Ground state of a quantum tree with four Dirichlet ends

The wires are AB, CD, CF, EH, IK, BO, EO, GO of length 1; BC, BE, FG, FI, GJ, IO of length 3. On each, the Hamiltonian is −d²/dx². At an end marked O, ψ = 0. At the vertices A to K, ψ is continuous and its outgoing slopes add up to zero. Bound the lowest level λ₁.

Bounds are rounded outwards (lower ones down, upper ones up), and the tabulated energies are rounded up. Gaps come from the printed bounds.

The total length is 26, and cutting AB, CD, EH, GJ or IK would isolate a part from O, so rearrangement onto an interval with one free end gives λ₁ ≥ π²/2704 ≥ 0.00365.

The torsion function w solves −w″ = 1. Its vertex values, named after the vertices, obey Σ(own − neighbour's)/ℓ = Σℓ/2, summed over a vertex's wires, of lengths ℓ:

2A − 2B = 1
−3A + 8B − C − E = 12
−2B + 14C − 6D − 6F = 15
−2C + 2D = 1
−2B + 14E − 6H = 15
−6C + 10F − 2G − 2I = 21
−2F + 10G − 2J = 21
−2E + 2H = 1
−2F + 10I − 6K = 21
−2G + 2J = 9
−2I + 2K = 1

So (A, B, C, D, E, F, G, H, I, J, K) = (86, 80, 191, 197, 47, 192, 93, 53, 168, 147, 174)/12.

wire | ℓ | w, with x from the first end | maximum | ∫w | ∫w²
AB | 1 | 43/6 − x²/2 | 43/6 at A | 7 | 49.0
BC | 3 | 20/3 + 55x/12 − x²/2 | 191/12 at C | 289/8 | 456.7
BE | 3 | 20/3 + 7x/12 − x²/2 | 6.837 at x = 7/12 | 145/8 | 111.7
CD | 1 | 191/12 + x − x²/2 | 197/12 at D | 65/4 | 264.1
CF | 1 | 191/12 + 7x/12 − x²/2 | 16.09 at x = 7/12 | 385/24 | 257.3
EH | 1 | 47/12 + x − x²/2 | 53/12 at H | 17/4 | 18.1
FG | 3 | 16 − 5x/4 − x²/2 | 16 at F | 303/8 | 495.5
FI | 3 | 16 + 5x/6 − x²/2 | 16.35 at x = 5/6 | 189/4 | 745.5
GJ | 3 | 31/4 + 3x − x²/2 | 49/4 at J | 129/4 | 352.1
IK | 1 | 14 + x − x²/2 | 29/2 at K | 43/3 | 205.5
BO | 1 | 20/3 − 37x/6 − x²/2 | 20/3 at B | 41/12 | 15.4
EO | 1 | 47/12 − 41x/12 − x²/2 | 47/12 at E | 49/24 | 5.4
GO | 1 | 31/4 − 29x/4 − x²/2 | 31/4 at G | 95/24 | 20.7
IO | 3 | 14 − 19x/6 − x²/2 | 14 at I | 93/4 | 229.5

For a positive function, the least value of −w″/w is a lower bound (Barta), so λ₁ ≥ 1/max w ≥ 0.06091. As a trial state, w gives λ₁ ≤ ∫w/∫w² ≈ 262.2/3227, at most 0.08126.

A bound on λ₂ comes from the trace of the Green function. Between vertices it is the inverse R of the conductance matrix, and 180R has the lower triangle

A: 308
B: 128 128
C: 68 68 323
D: 68 68 323 503
E: 32 32 17 17 143
F: 48 48 228 228 12 288
G: 12 12 57 57 3 72 153
H: 32 32 17 17 143 12 3 323
I: 24 24 114 114 6 144 36 6 342
J: 12 12 57 57 3 72 153 3 36 693
K: 24 24 114 114 6 144 36 6 342 36 522

Setting ψ = 0 at all vertices lowers no level, and reduces Σ1/λₙ by T = Σℓ(Rᵤᵤ + Rᵤᵥ + Rᵥᵥ)/3 = (564 + 1557 + 909 + 1149 + 839 + 609 + 1539 + 2322 + 2997 + 1206 + 128 + 143 + 153 + 1026)/540 = 5047/180. It leaves the lowest levels π²/9 and π²/9. So 1/λ₁ ≤ T + 9/π², or λ₁ ≥ 0.03454, and 1/λ₂ ≤ T + 18/π² − 1/0.08126, or λ₂ ≥ 0.0569. That fails to clear 0.08126.

Grounding one more vertex (ψ = 0 there) gives a lowest level of at most λ₂. The new torsion function peaks at 15.40 for A, 457/32 for B, 321/34 for C, 10.78 for D, 16.07 for E, 33/4 for F, 230/17 for G, 16.21 for H, 47/4 for I, 339/22 for J and 53/4 for K. With F grounded it has A = 9/2, B = 4, C = 13/4, D = 15/4, E = 13/4, G = 15/4, H = 15/4, I = 6, J = 33/4, K = 13/2 and peaks at J, so Barta gives λ₂ ≥ 0.121.

With more digits, the energy of w is 262.167/3226.63 ≈ 0.081251, and its variance is 26/3226.63 − 0.081251² ≈ 0.0014562. Temple's bound is 0.081251 − 0.0014562/(0.121 − 0.081251), so λ₁ ≥ 0.04461, no better than Barta's 0.06091. Each further step solves −v″ = w and replaces w by v. The table gives its energy and variance, and Temple's bound both with λ₂ ≥ 0.121 and with λ₂ ≥ 0.169, which an exact count of levels proves.

step | upper | variance | lower, with 0.121 | with 0.169 | smaller gap/upper | time so far
1 | 0.081252 | 0.0014562 | 0.04461 | 0.06465 | 20% | <1 ms
2 | 0.077902 | 5.12×10⁻⁵ | 0.07671 | 0.07733 | 0.73% | 2 ms
3 | 0.0776675 | 4.2×10⁻⁶ | 0.077570 | 0.077621 | 0.060% | 4 ms
4 | 0.07764363 | 4.84×10⁻⁷ | 0.0776324 | 0.0776383 | 0.0069% | 5 ms